Weighted clusters for the spin-1/2 ring-exchange model on the ruby lattice, J = (1, 1), K = 0.2

Spins 1/2 sit on the infinite ruby lattice (3.4.6.4). Its 2D cell has six sites (A1 to A6), and A4(0,1) is A4 shifted by (0,1) cells. Each cell's twelve bonds form two symmetry classes:
class 1, J₁ = 1: A1–A3, A1–A6, A2–A4, A2–A5, A3–A6, A4–A5 (making triangles)
class 2, J₂ = 1: A1–A2, A1–A4(0,1), A2–A3(−1,0), A3–A5(0,1), A4–A6(−1,0), A5–A6 (making hexagons)
H = Σ J Sᵢ·Sⱼ + K Σ R counts each bond once, with K = 0.2 and ħ = 1. Each cell has a term R on the rings A1–A2–A5–A6, A1–A3–A5(0,1)–A4(0,1) and A2–A3(−1,0)–A6(−1,0)–A4. It is the cyclic permutation of the four spins plus its inverse. Bound the ground-state energy per site, e.

Bounds are rounded outwards (lower ones down, upper ones up), and a tiny safety margin can shift even round values. Unless stated otherwise, gaps and percentages come from the printed numbers.

Let c₁, c₂ be the means of ⟨S·S⟩ over each class and r that of ⟨R⟩ over the rings. Then e = c₁ + c₂ + 0.1 r. One bond has S·S = −3/4, 1/4 at total spin 0, 1, with levels −0.75, 0.25. R lies between −2 and 2. Term by term, e ≥ −2 × 0.75 − (1/2) × 0.4 = −1.7000.

Any state bounds e from above. These repeat a unit along the given cell vectors, perhaps with commuting or disjoint gates on top, so that interval arithmetic can evaluate them on the infinite lattice.
optimized unit | repeated by | e ≤
18 unentangled spins | (1,1) (1,−2) | −0.375 + 10⁻⁶
two 12-site clusters | (2,−2) (1,1) | −0.4720
one 12-site and one 6-site cluster joined by six 3-site gates | (1,1) (1,−2) | −0.5165

For Anderson's cluster bound, spread one cell's total couplings, 6 for c₁, 6 for c₂ and 0.6 for r, over the matching terms in a cluster, to make an operator W. Averaged over its symmetry copies, ⟨W⟩ = 6e in the ground state, so e ≥ λ/6 for its lowest eigenvalue λ. The weights can be tuned, and other terms added with weights that cancel over equivalent places, since neither changes that average. These are six of 41 clusters tried with tuned weights, each the best trade-off of bound and simplicity in its size range, except III, picked as a weaker contrast:
I, A1 with two of its four neighbours and two further sites: A1, A3, A6, A2(1,0), A4(1,0)
II, A1 with two of its four neighbours and five further sites: A1, A3, A6, A2(1,0), A4(1,0), A5(1,0), A5, A5(0,1)
III, a square with four of its six neighbours: A1, A2, A5, A6, A3(−1,0), A3(0,−1), A4(1,0), A4(0,1)
IV, A1 with its four neighbours and six further sites: A1, A3, A6, A2, A4(0,1), A5, A5(0,1), A4, A2(0,1), A2(1,0), A4(1,0)
V, A1 with its four neighbours and eight further sites: A1, A3, A6, A2, A4(0,1), A5, A5(0,1), A4, A2(0,1), A2(1,0), A4(1,0), A3(0,−1), A6(0,1)
VI, A1 with its four neighbours and nine further sites: A1, A3, A6, A2(1,0), A4(1,0), A5(1,0), A2, A4(0,1), A5, A5(0,1), A4, A2(0,1), A3(0,−1), A6(0,1)

The table has certified lower bounds on e, with the number of free weights in brackets. The gap is from a row's best bound to the best trial state's energy, relative to 0.5415, that state's depth below the infinite-temperature energy 0.025.
cluster | sites | bonds by class | equal weights | tuned weights | added pair terms | added four-site terms | gap | seconds
I | 5 | 4+2 | −0.7217 | −0.7001 (2) | none free | none free | 34% | <0.1
II | 8 | 6+4 | −0.7128 | −0.6718 (4) | −0.6606 (7) | −0.6485 (21) | 24% | 0.3
III | 8 | 2+6 | −0.8513 | −0.7574 (1) | none free | none free | 44% | 0.3
IV | 11 | 10+6 | −0.6498 | −0.6086 (8) | −0.6068 (20) | not run | 17% | 0.5
V | 13 | 10+8 | −0.6836 | −0.6010 (9) | −0.5963 (26) | not run | 15% | 3
VI | 14 | 12+8 | −0.6756 | −0.6010 (10) | −0.5953 (33) | not run | 15% | 4
On VI, tuned weights close 47% of the gap from −0.6756 and added pair terms 3.6%. The 5 sites of I beat the 8 of III by 0.0573.

Number the sites of V from 1 to 13. Each row's terms share its weight evenly.
for | terms | equal weight | mean in a ground state of that W | tuned weight
c₁ | 1–2, 1–3 | 1.2 | −0.273 | 2.83
c₁ | 2–3 | 0.6 | −0.026 | 1.45
c₁ | 4–6, 5–7 | 1.2 | −0.035 | 0.72
c₁ | 4–8, 5–9 | 1.2 | −0.617 | 0.29
c₁ | 6–8, 7–9 | 1.2 | −0.045 | 0.53
c₁ | 10–11 | 0.6 | −0.512 | 0.18
c₂ | 1–4, 1–5 | 1.5 | −0.254 | 1.88
c₂ | 2–7, 3–6 | 1.5 | −0.238 | 2.04
c₂ | 2–10, 3–11 | 1.5 | −0.216 | 1.69
c₂ | 6–12, 7–13 | 1.5 | −0.618 | 0.39
r | 1–2–7–5, 1–4–6–3 | 0.4 | −0.810 | 0.41
r | 10–2–3–11 | 0.2 | −1.504 | 0.19
Equal weights let c₁ be −0.617 on 4–8 but −0.026 on the equivalent 2–3. Tuning gives these two terms the weights 0.15 and 1.5, and both means become −0.200 in a mixture of the tuned W's lowest states. For total Sᶻ = 1/2, 3/2, 5/2, 7/2, 9/2, W's lowest levels are −3.6063, −3.6063, −3.6055, −3.2375, −2.4692, and no other sector goes below the least of them. With these rounded weights, interval Cholesky factorization proves W ≥ −3.6063, so e ≥ −0.6011. The table's −0.6010 comes from a separate certificate, with the weights tuned to seven decimals.

That optimum still tells apart operators that the lattice makes equivalent. Added terms equalize the sets (a), (b) and (c) in turn, each the best of up to four tried, using nine of the 17 further free weights.
set | added terms | mean just before its turn | weight
(a) | S·S on 1–8, 1–9 | −0.035 | −0.24
(a) | S·S on 1–10, 1–11 | −0.006 | 0.16
(a) | S·S on 2–4, 3–5 | −0.006 | 0.24
(a) | S·S on 2–6, 3–7 | −0.004 | −0.16
(a) | S·S on 2–9, 3–8 | −0.038 | −0.18
(a) | S·S on 4–12, 5–13 | 0.044 | 0.18
(b) | S·S on 1–6, 1–7 | 0.161 | −0.15
(b) | S·S on 2–5, 3–4 | 0.167 | −0.05
(b) | S·S on 2–11, 3–10 | 0.166 | 0.06
(b) | S·S on 8–12, 9–13 | 0.212 | 0.14
(c) | S·S on 4–10, 5–11 | 0.155 | 0.4
(c) | S·S on 6–7 | 0.133 | −0.4
The twelve earlier weights are now 2.55, 1.35, 0.86, 0.33, 0.68, 0.23, 1.69, 2.15, 1.63, 0.53, 0.41, 0.19. With this rounding, W ≥ −3.5878, so e ≥ −0.5980, a gain of 0.0031. With unrounded weights, the three steps bring 48%, 29% and 23% of the gain. The table's −0.5963 comes from a separate certificate, with all 26 free weights tuned to seven decimals.

The best lower bound is the table's entry for VI with added pair terms, whose certificate isn't printed. So −0.5953 ≤ e ≤ −0.5165, which is 0.1415 to 0.2203 below the unentangled state's −0.375. Diagonalizing 18 sites with periods (1,1) (1,−2) gives an uncertified −0.5599.
uncertified mean | optimum of cluster VI | best trial state | difference × coefficient in e
c₁ | −0.2049 | −0.1511 | 0.0538
c₂ | −0.2872 | −0.3748 | −0.0876
r | −1.0314 | 0.0930 | 0.1124
The last column adds up to 0.0786, which differs from cluster VI's gap of 0.0788 owing to rounding.

Retuning cluster V, without added terms, at other values of K gives these bounds, beside its uncertified means:
K | e ≥ | c₁ | c₂ | r
−0.4 | −0.7585 | −0.19 | −0.40 | 0.85
−0.2 | −0.6776 | −0.19 | −0.42 | 0.76
0 | −0.6113 | −0.18 | −0.43 | 0.53
0.4 | −0.7217 | −0.21 | −0.26 | −1.27
0.6 | −0.8501 | −0.21 | −0.26 | −1.30
1 | −1.1118 | −0.20 | −0.25 | −1.32
Used as a trial state at another K, the original ground state has energy e + (0.5 r)(K − 0.2), which can't be below that row's bound. Since e ≤ −0.5165, K = 1 gives r ≥ (−1.1118 + 0.5165)/0.4 ≥ −1.489 and K = −0.2 gives r ≤ (−0.6776 + 0.5165)/(−0.2) ≤ 0.806.